Making a bootstrap see the offset charge of a Cooper-pair box with Josephson energy −cos φ − cos 2φ

An island has H = 4(n − g)² + V in units of e²/2C, with V = −cos φ − cos 2φ and offset charge g = 0.5. The phase has period 2π, and n = −i d/dφ counts Cooper pairs, with no cut-off. Bound the ground energy E₀.

Bounds, including those on the charging energy, ε and the shift, are rounded outwards (lower ones down, upper ones up). Gaps and percentages come from the printed numbers.

The charging energy is 4n² − 4n + 1. With u = exp(iφ), n − g has the same commutators as n, so squares alone can't prove more than the ground energy at g = 0. But charges are integers, which makes P = n(n − 1) nonnegative.

Subtracting
  2.5n(n − 1)
leaves the charging energy 1.5n² − 1.5n + 1, which is at least 0.625 for all real n. Its offset can only raise the energy, so E₀ ≥ 0.625 + min ε, where ε is the local energy of any exp F under 1.5n² + V. Take
  F = 0.69 cos φ + 0.07 cos 2φ
  ∂F = −0.69 sin φ − 0.14 sin 2φ
  ε = −0.371775 − 0.1099 cos φ − 0.222925 cos 2φ + 0.1449 cos 3φ + 0.0147 cos 4φ
A sum of squares proves ε ≥ −0.62, so E₀ ≥ 0.005. On the charge states −1, 0, 1, 2,
  H = [9, −0.5, −0.5, 0; −0.5, 1, −0.5, −0.5; −0.5, −0.5, 1, −0.5; 0, −0.5, −0.5, 9],
and the vector (0.12, 1, 1, 0.12) gives E₀ ≤ 0.385.

Level L imposes ⟨O†O⟩ ≥ 0 on products of up to L of V's exponentials, or up to L − 1 and one charge, and ⟨O†PO⟩ ≥ 0 on products of up to L − 1. The duals are checked exactly. The gap is the distance to the best upper bound, relative to the shift E₀(g) − E₀(0) ≈ 0.548.

L | free moments | lower bound without P | with P | gap | seconds
1 | 8 | −0.29 | 0.03 | 0.62 | 0.02
2 | 20 | −0.1766 | 0.3702 | 0.0021 | 0.03
3 | 32 | −0.17649600 | 0.37134902 | 1.3×10⁻⁶ | 0.07

A trial state with |n| ≤ 30 gives E₀ ≤ 0.37134971. At g = 0, the last bound without P and a similar trial state put E₀(0) in [−0.17649600, −0.17649597], so the shift lies in [0.54784499, 0.54784571]. At level 2 the heaviest term with P is about 2.9 O†PO, with O ≈ 1 − 0.1u − 0.1u⁻¹, rounded to tenths and without any smaller terms.

kept at level 2 (selected cases) | lower bound | part of the full gain
no P | −0.1766 | 0%
only ⟨P⟩ ≥ 0 | 0.1420 | 58.3%
everything | 0.3702 | 100%

The last optimum without P has ⟨n⟩ = g and ⟨n(n − 1)⟩ = −0.20, which no integer charge allows.

As the offset varies:

g | E₀, from level 2 and a trial state
0.1 | [−0.14288, −0.14250]
0.2 | [−0.04398, −0.04322]
0.3 | [0.10926, 0.11012]
0.4 | [0.2807, 0.2820]